CH₃⁸⁺ as an irregular planar cluster: a lower bound from the local energy, built term by term

An electron moves around these fixed nuclei, with positions (x, y, z) in bohr:
  1: charge 6 at (0, 0, 0)
  2: charge 1 at (−0.21, −0.02, 0)
  3: charge 1 at (0.07, −0.2, 0)
  4: charge 1 at (−0.23, −0.21, 0)
E is the ground-state energy. In atomic units, without the constant repulsion between the nuclei, H = −∇²/2 + V, where V is the sum over the nuclei of −(charge)/(distance from the nucleus). Write Δ for ∇².
A variational calculation with many Gaussians gives E ≈ −29.379 (computed). The task is to prove a lower bound without a basis set.

Terms that are alike share a coefficient, and are written as sums:
  Σ is over all the nuclei
  Σ_A is over nucleus 1
  Σ_B is over nucleus 2
  Σ_C is over nucleus 3
  Σ_D is over nucleus 4
  Σ_K is over the pair (1, 2), 0.21 apart
  Σ_L is over the pair (1, 3), 0.21 apart
  Σ_M is over the pair (2, 4), 0.19 apart
  Σ_N is over the pair (3, 4), 0.30 apart
Inside a sum, a is the electron's distance from the first nucleus and b from the second. So |∇a| = 1 and Δa = 2/a, and c = ∇a·∇b is the cosine of the angle between the directions to the two nuclei. Also r² = x² + y² + z².

The local energy of φ = exp(−S) is
  W = Hφ/φ = V + ΔS/2 − |∇S|²/2.
For any state ψ, integration by parts gives ⟨ψ|H − W|ψ⟩ = ∫|∇ψ − ψ∇φ/φ|²/2 ≥ 0, so E ≥ inf W (Barta's inequality). Here S must be finite inside the region. It may have cusps, but no kink across a surface, which would add a delta function to W. W is concave in the coefficients of S, so optimizing them is a convex problem with one constraint for each configuration, and only a few constraints are active. Adding a multiple of f to S changes W at the rate Δf/2 − ∇S·∇f. It can raise the best bound by at most its coefficient times the sum of these rates, weighted by the active constraints' Lagrange multipliers. Limits are for ε → 0⁺. Where W diverges, the constraint is that its leading coefficient is not negative, and the rates are those of that coefficient. The rates use the printed coefficients. Multipliers and optimized values are only computed. The multipliers add up to 1, apart from those where W diverges, and negligible ones are left out. “Proved” means that W ≥ the bound was verified for all configurations by interval arithmetic on boxes, with 1/r as a coordinate far away, and with each pole bounded through its coefficient. Proved bounds are rounded down, and the gaps and their percentages come from the bounds and E as printed.

Start with S = α Σ_A(a) + β Σ_B(a) + γ Σ_C(a) + δ Σ_D(a), a product of orbitals on all the nuclei. W's poles at the nuclei must not be negative, so α ≥ 6, β ≥ 1, γ ≥ 1 and δ ≥ 1. But far away all the ∇a are parallel, so |∇S|² tends to at least 81, and the best bound is only −81/2. S needs each cusp only near its own nucleus.

Each new term comes from a scan of simple ones, with additive constants sized from the variational calculation. Every candidate in turn is added, with all the coefficients roughly optimized, and one is picked by how close its bound comes to the computed E, with a penalty for a long formula. The other candidates shown are sampled afterwards, favouring those that gain, but leaving out any that beat it or nearly tie. Pairs of the candidates shown are tried too, though some may be skipped. A pair is kept only if it looks clearly better than those tried that include the term picked and have no tiny coefficient. The search also tries dropping a term that it added earlier, or changing any additive constant in it. These tries are reported only when they are adopted.

Round 1. About 370 candidates are tried for a term ηf, including these:
  f = x²y²/(0.05 + r²)², Δf = 2x²/(0.05 + r²)² + 2y²/(0.05 + r²)² − 44x²y²/(0.05 + r²)³ + 24r²x²y²/(0.05 + r²)⁴.
  f = ln(10 Σ_A(exp(−3a)) + Σ_B(exp(−3a)) + Σ_C(exp(−3a)) + Σ_D(exp(−3a))).
  f = ln(5 Σ_A(exp(−8a)) + Σ_B(exp(−8a)) + Σ_C(exp(−8a)) + Σ_D(exp(−8a))).
  f = x/(0.05 + r²)², Δf = 24r²x/(0.05 + r²)⁴ − 20x/(0.05 + r²)³.
With all the coefficients optimized again:
  f | best η | bound
  x²y²/(0.05 + r²)² | no gain (meaning under about 1% of what is left to gain)
  ln(10 Σ_A(exp(−3a)) + Σ_B(exp(−3a)) + Σ_C(exp(−3a)) + Σ_D(exp(−3a))) | −2.1 | −30.0
  ln(5 Σ_A(exp(−8a)) + Σ_B(exp(−8a)) + Σ_C(exp(−8a)) + Σ_D(exp(−8a))) | −0.24 | −30.3
  x/(0.05 + r²)² | no gain
Keep ln(10 Σ_A(exp(−3a)) + Σ_B(exp(−3a)) + Σ_C(exp(−3a)) + Σ_D(exp(−3a))), so that S = α Σ_A(a) + β Σ_B(a) + γ Σ_C(a) + δ Σ_D(a) + η ln(10 Σ_A(exp(−3a)) + Σ_B(exp(−3a)) + Σ_C(exp(−3a)) + Σ_D(exp(−3a))).
With η = −2.15, δ = −0.05, γ = 0.14, β = 0.18 and α = 0.47, E ≥ −30.05 is proved, which leaves a gap of 0.67 to the computed E.
At the optimum, the active constraints are:
  (1) (−0.04, −0.07, 0.16), 0.18 from nucleus 1: multiplier 0.6
  (2) (0.05, 0.08, 0), 0.094 from nucleus 1: multiplier 0.25
  (3) (−0.29, −0.01, 0), 0.081 from nucleus 2: multiplier 0.1
  (4) (0.09, −0.27, 0), 0.073 from nucleus 3: multiplier 0.05

Round 2. About 320 candidates are tried for a term ζf, including these:
  f = y²/√(0.1 + r²), Δf = −7y²/((0.1 + r²)√(0.1 + r²)) + 3r²y²/((0.1 + r²)²√(0.1 + r²)) + 2/√(0.1 + r²).
  f = Σ_N(ln(a² + b²)), Δf = Σ_N(12/(a² + b²) − 4a²/(a² + b²)² − 4b²/(a² + b²)² − 8abc/(a² + b²)²).
  f = ln(Σ(1/(0.5 + a))), for which, with m for the sum, ∇m = Σ((−1/(0.5 + a)²)∇a), Δm = Σ(2/(0.5 + a)³ − 2/(a(0.5 + a)²)) and Δf = Δm/m − |∇m|²/m².
  f = ln(Σ(a)), for which, with m for the sum, ∇m = Σ((1)∇a), Δm = Σ(2/a) and Δf = Δm/m − |∇m|²/m².
With all the coefficients optimized again:
  f | rates at (1), (2), (3), (4) | weighted sum | best ζ | bound
  y²/√(0.1 + r²) | 1.8, −0.31, 2.4, −6.6 | 0.91 | 0.015 | −30.02
  Σ_N(ln(a² + b²)) | 4.4, −25, −16, 0.99 | −5.2 | −0.0041 | −30.01
  ln(Σ(1/(0.5 + a))) | 0.82, 1.5, −0.74, −0.61 | 0.76 | 0.38 | −29.76
  ln(Σ(a)) | −2.8, −10, −5.6, −6.5 | −5.1 | −0.052 | −29.81
Keep ln(Σ(1/(0.5 + a))), so that S = α Σ_A(a) + β Σ_B(a) + γ Σ_C(a) + δ Σ_D(a) + η ln(10 Σ_A(exp(−3a)) + Σ_B(exp(−3a)) + Σ_C(exp(−3a)) + Σ_D(exp(−3a))) + ζ ln(Σ(1/(0.5 + a))).
With ζ = 0.38, η = −2.47, δ = 0.008, γ = 0.222, β = 0.252 and α = −0.176, E ≥ −29.77 is proved, which leaves a gap of 0.39.
At the optimum, the active constraints are:
  (1) (−0.05, −0.06, 0.16), 0.18 from nucleus 1: multiplier 0.65
  (2) (0.04, 0.07, 0), 0.081 from nucleus 1: multiplier 0.2
  (3) (0.8/ε, 0.6/ε, 0), far away: multiplier 0.06
  (4) (−0.27, 0, 0), 0.063 from nucleus 2: multiplier 0.05
  (5) (0.1, −0.23, 0), 0.042 from nucleus 3: multiplier 0.04
  (6) (ε − 0.23, −0.21, 0), on nucleus 4: εW → δ − 0.509η − 0.675ζ − 1 (to three digits), multiplier 0.1

Round 3. About 310 candidates are tried for a term κf, including these:
  f = Σ_N(ln(a² + b²)).
  f = ln(Σ(1/(0.2 + a²))), for which, with m for the sum, ∇m = Σ((−2a/(0.2 + a²)²)∇a), Δm = Σ(8a²/(0.2 + a²)³ − 6/(0.2 + a²)²) and Δf = Δm/m − |∇m|²/m².
  f = Σ_N(a/(a + b)), Δf = Σ_N(2/(a(a + b)) − 2(2 + c)/(a + b)² − 2a/(b(a + b)²) + 4a(1 + c)/(a + b)³).
  f = ln(0.2 Σ_A(exp(−3a)) + Σ_B(exp(−3a)) + Σ_C(exp(−3a)) + Σ_D(exp(−3a))).
With all the coefficients optimized again:
  f | rates at (1), (2), (3), (4), (5), (6) | weighted sum | best κ | bound
  Σ_N(ln(a² + b²)) | 2.9, −24, 0, −15, 3.9, 0 | −3.5 | −0.0033 | −29.76
  ln(Σ(1/(0.2 + a²))) | −2.5, 0.21, 0, −2.1, −0.89, 0 | −1.7 | −0.091 | −29.66
  Σ_N(a/(a + b)) | −1.45, 0.262, 0, −3.35, 30.6, −3.33 | −0.17 | no gain
  ln(0.2 Σ_A(exp(−3a)) + Σ_B(exp(−3a)) + Σ_C(exp(−3a)) + Σ_D(exp(−3a))) | −0.26, 5.7, 23, −12, −23, −1.5 | 0.68 | 0.11 | −29.74
Keep ln(Σ(1/(0.2 + a²))), so that S = α Σ_A(a) + β Σ_B(a) + γ Σ_C(a) + δ Σ_D(a) + η ln(10 Σ_A(exp(−3a)) + Σ_B(exp(−3a)) + Σ_C(exp(−3a)) + Σ_D(exp(−3a))) + ζ ln(Σ(1/(0.5 + a))) + κ ln(Σ(1/(0.2 + a²))).
With κ = −0.09, ζ = 0.48, η = −2.7, δ = −0.03, γ = 0.183, β = 0.2 and α = −0.75, E ≥ −29.68 is proved, which leaves a gap of 0.30.
At the optimum, the active constraints with the largest multipliers, apart from those where W diverges, are:
  (1) (−0.05, −0.03, 0.18), 0.19 from nucleus 1: multiplier 0.877
  (2) (−0.01, 0.08, 0.42), 0.43 from nucleus 1: multiplier 0.07
  (3) (0.01, 0.02, 0), 0.022 from nucleus 1: multiplier 0.04
  (4) (0.8/ε, 0.6/ε, 0), far away: multiplier 0.01

Round 4. About 300 candidates are tried for a term νf, including these:
  f = z²/(0.1 + r²)², Δf = 2/(0.1 + r²)² − 28z²/(0.1 + r²)³ + 24r²z²/(0.1 + r²)⁴.
  f = 1/Σ(1/(0.1 + a)), for which, with m for the sum, ∇m = Σ((−1/(0.1 + a)²)∇a), Δm = Σ(2/(0.1 + a)³ − 2/(a(0.1 + a)²)) and Δf = 2|∇m|²/m³ − Δm/m².
  f = Σ_A(1/(0.05 + a²)), Δf = Σ_A(8a²/(0.05 + a²)³ − 6/(0.05 + a²)²).
  f = Σ_C(1/(0.05 + a²)), Δf = Σ_C(8a²/(0.05 + a²)³ − 6/(0.05 + a²)²).
  f = x²/(0.05 + r²), Δf = 2/(0.05 + r²) − 14x²/(0.05 + r²)² + 8r²x²/(0.05 + r²)³.
  f = Σ_K(1/(0.1 + ab)), Δf = Σ_K(−2a/(b(0.1 + ab)²) − 2b/(a(0.1 + ab)²) − 2c/(0.1 + ab)² + 2a²/(0.1 + ab)³ + 2b²/(0.1 + ab)³ + 4abc/(0.1 + ab)³).
  f = x/(0.1 + r²)², Δf = 24r²x/(0.1 + r²)⁴ − 20x/(0.1 + r²)³.
With all the coefficients optimized again:
  f | best ν | bound
  z²/(0.1 + r²)² | −0.00098 | −29.601
  1/Σ(1/(0.1 + a)) | 0.50 | −29.585
  Σ_A(1/(0.05 + a²)) | 0.00037 | −29.650
  Σ_C(1/(0.05 + a²)) | 0.0010 | −29.609
  x²/(0.05 + r²) | 0.0069 | −29.617
  Σ_K(1/(0.1 + ab)) | no gain
  x/(0.1 + r²)² | 0.00028 | −29.651
Keep 1/Σ(1/(0.1 + a)), so that S = α Σ_A(a) + β Σ_B(a) + γ Σ_C(a) + δ Σ_D(a) + η ln(10 Σ_A(exp(−3a)) + Σ_B(exp(−3a)) + Σ_C(exp(−3a)) + Σ_D(exp(−3a))) + ζ ln(Σ(1/(0.5 + a))) + κ ln(Σ(1/(0.2 + a²))) + ν/Σ(1/(0.1 + a)).
With ν = 0.5, κ = −0.1, ζ = 0.5, η = −2.42, δ = −0.004, γ = 0.183, β = 0.221 and α = −0.096, E ≥ −29.6 is proved, which leaves a gap of 0.22.
At the optimum, the active constraints are:
  (1) (−0.017, −0.041, 0.137), 0.14 from nucleus 1: multiplier 0.43
  (2) (0.07, 0.15, 0.44), 0.47 from nucleus 1: multiplier 0.23
  (3) (0.046, 0.057, 0), 0.073 from nucleus 1: multiplier 0.16
  (4) (−0.1, −0.14, 0), 0.15 from nucleus 4: multiplier 0.1
  (5) (−0.25, −0.03, 0), 0.041 from nucleus 2: multiplier 0.05
  (6) (0.09, −0.24, 0), 0.045 from nucleus 3: multiplier 0.03

Round 5. About 280 candidates are tried for a term τf, including these:
  f = Σ_M(ln(a² + b²)), Δf = Σ_M(12/(a² + b²) − 4a²/(a² + b²)² − 4b²/(a² + b²)² − 8abc/(a² + b²)²).
  f = ln(0.03 Σ_A(exp(−12a)) + Σ_B(exp(−12a)) + Σ_C(exp(−12a)) + Σ_D(exp(−12a))).
  f = Σ_M(ln(0.1 + ab)), Δf = Σ_M(2a/(b(0.1 + ab)) + 2b/(a(0.1 + ab)) + 2c/(0.1 + ab) − a²/(0.1 + ab)² − b²/(0.1 + ab)² − 2abc/(0.1 + ab)²).
  f = z²/(0.1 + r²)².
  f = Σ_L(a/(0.2 + b)), Δf = Σ_L(2/(a(0.2 + b)) − 2a/(b(0.2 + b)²) − 2c/(0.2 + b)² + 2a/(0.2 + b)³).
  f = ln(0.2 Σ_A(exp(−6a)) + Σ_B(exp(−6a)) + Σ_C(exp(−6a)) + Σ_D(exp(−6a))).
With all the coefficients optimized again:
  f | rates at (1), (2), (3), (4), (5), (6) | weighted sum | best τ | bound
  Σ_M(ln(a² + b²)) | −2.9, −20, −28, 92, 98, −19 | 3.2 | 0.0021 | −29.582
  ln(0.03 Σ_A(exp(−12a)) + Σ_B(exp(−12a)) + Σ_C(exp(−12a)) + Σ_D(exp(−12a))) | 22, 67, 34, −22, −160, −170 | 15 | 0.0051 | −29.529
  Σ_M(ln(0.1 + ab)) | 3.02, −14.7, −9.93, 20.6, 29.4, −6.71 | −0.34 | no gain
  z²/(0.1 + r²)² | −140, −0.65, 90, 60, 37, 36 | −37 | −0.00025 | −29.580
  Σ_L(a/(0.2 + b)) | −0.031, −3.2, 12, −2.4, −3.3, −77 | −1.5 | −0.0034 | −29.582
  ln(0.2 Σ_A(exp(−6a)) + Σ_B(exp(−6a)) + Σ_C(exp(−6a)) + Σ_D(exp(−6a))) | 2.4, 32, 6.9, −23, −64, −61 | 2.2 | 0.031 | −29.543
Keep ln(0.03 Σ_A(exp(−12a)) + Σ_B(exp(−12a)) + Σ_C(exp(−12a)) + Σ_D(exp(−12a))), so that S = α Σ_A(a) + β Σ_B(a) + γ Σ_C(a) + δ Σ_D(a) + η ln(10 Σ_A(exp(−3a)) + Σ_B(exp(−3a)) + Σ_C(exp(−3a)) + Σ_D(exp(−3a))) + ζ ln(Σ(1/(0.5 + a))) + κ ln(Σ(1/(0.2 + a²))) + ν/Σ(1/(0.1 + a)) + τ ln(0.03 Σ_A(exp(−12a)) + Σ_B(exp(−12a)) + Σ_C(exp(−12a)) + Σ_D(exp(−12a))).
With τ = 0.005, ν = 0.6, κ = −0.12, ζ = 0.47, η = −2.47, δ = −0.025, γ = 0.178, β = 0.211 and α = −0.264, E ≥ −29.533 is proved, which leaves a gap of 0.15.
At the optimum, the active constraints with the largest multipliers are:
  (1) (−0.06, 0.03, 0.11), 0.13 from nucleus 1: multiplier 0.347
  (2) (−0.06, 0.19, 0.36), 0.41 from nucleus 1: multiplier 0.26
  (3) (0.07, −0.07, 0.08), 0.13 from nucleus 1: multiplier 0.13
  (4) (−0.14, −0.14, 0), 0.11 from nucleus 4: multiplier 0.1

Round 6. About 260 candidates are tried for a term ξf, including these:
  f = Σ_M(1/(a² + b²)), Δf = Σ_M(−12/(a² + b²)² + 8a²/(a² + b²)³ + 8b²/(a² + b²)³ + 16abc/(a² + b²)³).
  f = Σ_K(a/(a + b)), Δf = Σ_K(2/(a(a + b)) − 2(2 + c)/(a + b)² − 2a/(b(a + b)²) + 4a(1 + c)/(a + b)³).
  f = Σ_A(a²/(0.2 + a)), Δf = Σ_A(6/(0.2 + a) − 6a/(0.2 + a)² + 2a²/(0.2 + a)³).
  f = Σ_K(ab/(a + b)), Δf = Σ_K(2a/(b(a + b)) + 2b/(a(a + b)) + 2c/(a + b) − 2a(2 + c)/(a + b)² − 2b(2 + c)/(a + b)² + 4ab(1 + c)/(a + b)³).
  f = Σ_D(√(0.05 + a²)), Δf = Σ_D(3/√(0.05 + a²) − a²/((0.05 + a²)√(0.05 + a²))).
With all the coefficients optimized again:
  f | best ξ | bound
  Σ_M(1/(a² + b²)) | −0.000045 | −29.525
  Σ_K(a/(a + b)) | −0.015 | −29.516
  Σ_A(a²/(0.2 + a)) | 0.16 | −29.494
  Σ_K(ab/(a + b)) | no gain
  Σ_D(√(0.05 + a²)) | −0.12 | −29.512
Keep Σ_A(a²/(0.2 + a)), so that S = α Σ_A(a) + β Σ_B(a) + γ Σ_C(a) + δ Σ_D(a) + η ln(10 Σ_A(exp(−3a)) + Σ_B(exp(−3a)) + Σ_C(exp(−3a)) + Σ_D(exp(−3a))) + ζ ln(Σ(1/(0.5 + a))) + κ ln(Σ(1/(0.2 + a²))) + ν/Σ(1/(0.1 + a)) + τ ln(0.03 Σ_A(exp(−12a)) + Σ_B(exp(−12a)) + Σ_C(exp(−12a)) + Σ_D(exp(−12a))) + ξ Σ_A(a²/(0.2 + a)).
With ξ = 0.16, τ = 0.006, ν = 0.93, κ = −0.1, ζ = 0.42, η = −2.35, δ = −0.018, γ = 0.17, β = 0.2004 and α = −0.118, E ≥ −29.498 is proved, which leaves a gap of 0.12.

In all, S = −0.118 Σ_A(a) + 0.2004 Σ_B(a) + 0.17 Σ_C(a) − 0.018 Σ_D(a) − 2.35 ln(10 Σ_A(exp(−3a)) + Σ_B(exp(−3a)) + Σ_C(exp(−3a)) + Σ_D(exp(−3a))) + 0.42 ln(Σ(1/(0.5 + a))) − 0.1 ln(Σ(1/(0.2 + a²))) + 0.93/Σ(1/(0.1 + a)) + 0.006 ln(0.03 Σ_A(exp(−12a)) + Σ_B(exp(−12a)) + Σ_C(exp(−12a)) + Σ_D(exp(−12a))) + 0.16 Σ_A(a²/(0.2 + a))
gives E ≥ −29.498. The gap is 0.41% of the binding energy, −E.